Bazley's bounds for two anyons with statistics parameter 3/4 in a trap, with dipolar repulsion

Two anyons in a plane gain the phase exp(iπα), α = 3/4, on exchange, and their wavefunction vanishes at contact. They have H = ½(p₁² + p₂² + r₁² + r₂²) + V in oscillator units, with V = 5/r³ at distance r. E is the lowest level with relative angular momentum −2 + α and an unexcited centre of mass.

Bounds are rounded outwards (lower ones down, upper ones up). Gaps and other percentages come from the printed numbers.

Write the state as f(r) times the free r^(5/4) exp(−r²/4). On f, H = 13/4 + K + V, and means ⟨…⟩ have the weight r^(7/2) exp(−r²/2). Here Krᵏ = k rᵏ − k(k + 5/2) rᵏ⁻², so Kr² = −9 + 2r². ⟨Krᵏ⟩ = 0 and ⟨r⟩ = μ = √2 Γ(11/4)/Γ(9/4) ≈ 2.007553 give ⟨r⁻³⟩ = (4/21)μ, ⟨r⁻¹⟩ = (2/7)μ, ⟨r²⟩ = 9/2, ⟨r³⟩ = (11/2)μ, ⟨r⁴⟩ = 117/4, ⟨r⁵⟩ = (165/4)μ and ⟨r⁷⟩ = (3135/8)μ.

K has eigenfunctions f₀ = 1 and f₁ = 1 − (2/9)r², at 0 and 2, and ⟨f₁²⟩ = ⟨1 − (4/9)r² + (4/81)r⁴⟩ = 1 − 2 + 13/9 = 4/9. If P projects on the first n, Schwarz's inequality gives Bazley's V ≥ P(PV⁻¹P)⁻¹P. K plus this smaller operator is an n × n matrix with all other levels untouched, so its levels are lower bounds. V⁻¹ = r³/5 needs
⟨f₀|r³|f₀⟩ = ⟨r³⟩ = (11/2)μ
⟨f₀|r³|f₁⟩ = ⟨r³ − (2/9)r⁵⟩ = (11/2)μ − (55/6)μ = −(11/3)μ
⟨f₁|r³|f₁⟩ = ⟨r³ − (4/9)r⁵ + (4/81)r⁷⟩ = (11/2)μ − (55/3)μ + (1045/54)μ = (176/27)μ.
Normalized, V⁻¹ ≈ [[2.208, −2.208], [−2.208, 5.889]], which is inverted before rounding.
n = 1 gives the level 5/((11/2)μ) ≈ 0.453 < 2, so E − 13/4 ≥ 0.452.
For n = 2, inverting and adding K gives [[0.7245, 0.2717], [0.2717, 2.2717]], with lowest eigenvalue 1.4981 − √(0.7736² + 0.2717²) ≈ 0.678 < 4, so E − 13/4 ≥ 0.678.

From above, ⟨1/r³ − (2/9)/r⟩ = (4/21)μ − (4/63)μ = (8/63)μ and ⟨1/r³ − (4/9)/r + (4/81)r⟩ = (4/21)μ − (8/63)μ + (4/81)μ = (64/567)μ give the Ritz matrix [[1.912, 1.912], [1.912, 4.549]], with lowest eigenvalue 3.2305 − √(1.3185² + 1.912²) ≈ 0.908. Here are the bounds on E − 13/4, with gaps relative to V's shift of this level, about 0.836.
n | lower | upper | gap
1 | 0.452 | 1.912 | 175%
2 | 0.678 | 0.909 | 28%
4 | 0.800 | 0.847 | 5.6%
8 | 0.8313 | 0.8369 | 0.67%
16 | 0.83583 | 0.83616 | 0.039%
32 | 0.836109 | 0.836145 | 0.0043%
The last step divides the gap by 0.039/0.0043 ≈ 9.1, and 24% of the rest is the lower bound's, measured from the middle of the final enclosure. Inner projections and Rayleigh–Ritz on 24 powers of r, odd ones included (0.24 s), give 0.836117769 ≤ E − 13/4 ≤ 0.836117780. Altogether 4.086117769 ≤ E ≤ 4.086117780.